Pairing of 40 active electrons in Hückel levels of a truncated icosahedron: quasi-spin bounds

Above a frozen core, the model keeps six levels (g_g+h_g, h_u, t_1u, t_1g, h_g, t_2u) at ε = 0, 0.38, 1.14, 1.38, 2.3, 2.44 (in model units), with room for Ω = 9, 5, 3, 3, 5, 3 time-reversed pairs. All 40 electrons are paired (seniority 0). With p_j pairs in level j, and S₊ = Σ S_j₊ creating a pair in any state,
H = 0.76 p₂ + 2.28 p₃ + 2.76 p₄ + 4.6 p₅ + 4.88 p₆ − G S₊S₋, G = 0.4.
Bound the lowest energy E in this sector.

Bounds are rounded outwards (lower ones down, upper ones up), and the terms that go into them to the safe side. Gaps come from the printed numbers, unless stated otherwise.

The levels are quasi-spins 9/2, 5/2, 3/2, 3/2, 5/2, 3/2, with S_j₊S_j₋ = p_j(Ω_j − p_j + 1). The Fermi sea p = (9, 5, 3, 3, 0, 0) gives E ≤ 18.92 − 0.4·(9·1 + 5·1 + 3·1 + 3·1) = 10.92. The total quasi-spin is ≤ 14, so its Casimir gives S₊S₋ ≤ 20·9 = 180 and E ≥ 18.92 − 0.4·180 = −53.08. The state φ that attains 180 fills each level to 5/7, and has energy (5/7)·56.56 − 72 ≤ −31.6.

Cauchy–Schwarz. Here the hole ordering S₊S₋ = S₋S₊ + 12 does better. With weights w = 0.28, 0.16, 0.12, 0.12, 0.2, 0.12 of sum 1, S₋S₊ ≤ Σ S_j₋S_j₊/w_j, so H ≥ Σ f_j(p_j) − 4.8 with convex f_j:
f₁ = −(0.4/0.28)(p + 1)(9 − p), increments −10.0, −7.1, −4.3, −1.4, …, 12.9
f₂ = 0.76 p − (0.4/0.16)(p + 1)(5 − p), increments −6.7, −1.7, 3.3, 8.3, 13.3
f₃ = 2.28 p − (0.4/0.12)(p + 1)(3 − p), increments −1.1, 5.6, 12.3
f₄ = 2.76 p − (0.4/0.12)(p + 1)(3 − p), increments −0.6, 6.1, 12.8
f₅ = 4.6 p − (0.4/0.2)(p + 1)(5 − p), increments −1.4, 2.6, 6.6, 10.6, 14.6
f₆ = 4.88 p − (0.4/0.12)(p + 1)(3 − p), increments 1.5, 8.2, 14.9
The 20 smallest increments end at 8.3 (next: 10.0) and give p = (7, 4, 2, 2, 3, 2), so E ≥ −22.86 − 9.46 − 5.44 − 4.48 − 2.2 − 0.24 − 4.8 ≥ −49.5.

Pair vibrations (RPA). Close the lowest four levels, with 20 pairs and energy 18.92. Let b = S_j₋/√Ω_j above and S_j₊/√Ω_j below. Then b†b is at most the number of excitations and [b, b†] ≤ 1, so Bogoliubov's sum of squares for true bosons, if stable, still bounds H from below. Give the bosons the coupling 0.057, and bound the other 0.343 of G by the Casimir. The modes solve
9/z + 5/(z − 0.76) + 3/(z − 2.28) + 3/(z − 2.76) + 5/(4.6 − z) + 3/(4.88 − z) = 1/0.057.
At z = 3.54 the left side is at most 2.543 + 1.799 + 2.381 + 3.847 + 4.717 + 2.239 < 1/0.057, so this chemical potential is stable, and the roots below that are ≤ 0.31, 1.18, 2.46 and 3.54. Their shifts from the closed levels give the zero-point energy, so E ≥ 18.92 − (0.31 − 0) − (1.18 − 0.76) − (2.46 − 2.28) − (3.54 − 2.76) − 0.343·180 ≥ −44.6.

Two-level pieces. Write H as a sum of five pieces, each with one step of the spectrum and a share of G, so that E is at least the sum of their minima. With q pairs above level k, a piece is tridiagonal in q, for two quasi-spins that Perron–Frobenius makes maximal.
k | piece | quasi-spins | q | lowest ≥
1 | 0.76 q − 0.056 S₊S₋ | 9/2, 19/2 | 11 to 19 | −0.199
2 | 1.52 q − 0.132 S₊S₋ | 7, 7 | 6 to 14 | −9.478
3 | 0.48 q − 0.04 S₊S₋ | 17/2, 11/2 | 3 to 11 | −3.730
4 | 1.84 q − 0.156 S₊S₋ | 10, 4 | 0 to 8 | −18.574
5 | 0.28 q − 0.016 S₊S₋ | 25/2, 3/2 | 0 to 3 | −2.398
Piece 5 has diagonal (−1.92, −1.896, −1.808, −1.656) and off-diagonal −0.016·(√360, √532, √432). Shifted by 2.398, its pivots are 0.478, 0.309, 0.150, 0.0024 > 0.
Summing all five, E ≥ −34.38.

Barta. No off-diagonal element of H is positive, so E is at least the least local energy Hψ/ψ of any ψ > 0. With the amplitude Π x_j^p_j on each placement of the 20 pairs, Hψ/ψ = Σ 2ε_j p_j − G[20 + (Σ p_j/x_j)(Σ (Ω_j − p_j) x_j)]. For x = 1, 0.944, 0.831, 0.8, 0.658, 0.645, the five lowest of the 870 fillings p and the highest are
(9, 5, 3, 3, 0, 0): 18.92 − 0.4·(20 + 21.657·5.225) ≥ −34.35
(9, 5, 3, 0, 3, 0): 24.44 − 0.4·(20 + 22.466·5.651) ≥ −34.35
(1, 5, 3, 3, 5, 3): 56.56 − 0.4·(20 + 25.907·8) ≥ −34.35
(9, 3, 0, 0, 5, 3): 39.92 − 0.4·(20 + 24.428·6.781) ≥ −34.34
(2, 4, 3, 3, 5, 3): 55.8 − 0.4·(20 + 25.848·7.944) ≥ −34.34
(5, 5, 3, 3, 1, 3): 38.16 − 0.4·(20 + 23.82764·6.632) ≥ −33.05
So E ≥ −34.35.

The projected BCS state (S₁₊ + 0.94 S₂₊ + 0.82 S₃₊ + 0.79 S₄₊ + 0.66 S₅₊ + 0.64 S₆₊)²⁰|0⟩/20! has a squared norm of about 3414, the t²⁰ coefficient of (1 + t)⁹ (1 + 0.8836 t)⁵ (1 + 0.6724 t)³ (1 + 0.6241 t)³ (1 + 0.4356 t)⁵ (1 + 0.4096 t)³. It has ⟨p⟩ ≈ 7.10, 3.83, 2.14, 2.09, 3.06, 1.79 and, from unrounded values, Σ 2ε_j⟨p_j⟩ ≤ 36.3376 and ⟨S₊S₋⟩ ≥ 174.8813, so E ≤ 36.3376 − 0.4·174.8813 ≤ −33.614. Barta's least and greatest local energies Hψ/ψ for a converged ψ > 0 (870 components, 40 ms) give −33.616 ≤ E ≤ −33.615, with ⟨p⟩ ≈ 7.10, 3.83, 2.14, 2.08, 3.06, 1.79. That upper bound is a gain of 44.535 on the sea, of which this projected state misses 0.0022%.

The column G = 0.4 gives the gap from each lower bound above to −33.615, as a share of that gain. The other two use their own gains, and retuned, unrounded bounds.
method | G = 0.1 | G = 0.4 | G = 1.6 | time
Casimir | 536% | 44% | 8.9% | <1 ms
Cauchy–Schwarz | 115% | 36% | 26% | 50 ms
bosons | 194% | 25% | 5.3% | 0.1 s
two-level pieces | 72% | 1.7% | 0.080% | 0.1 s
Barta | 77% | 1.7% | 0.072% | 60 ms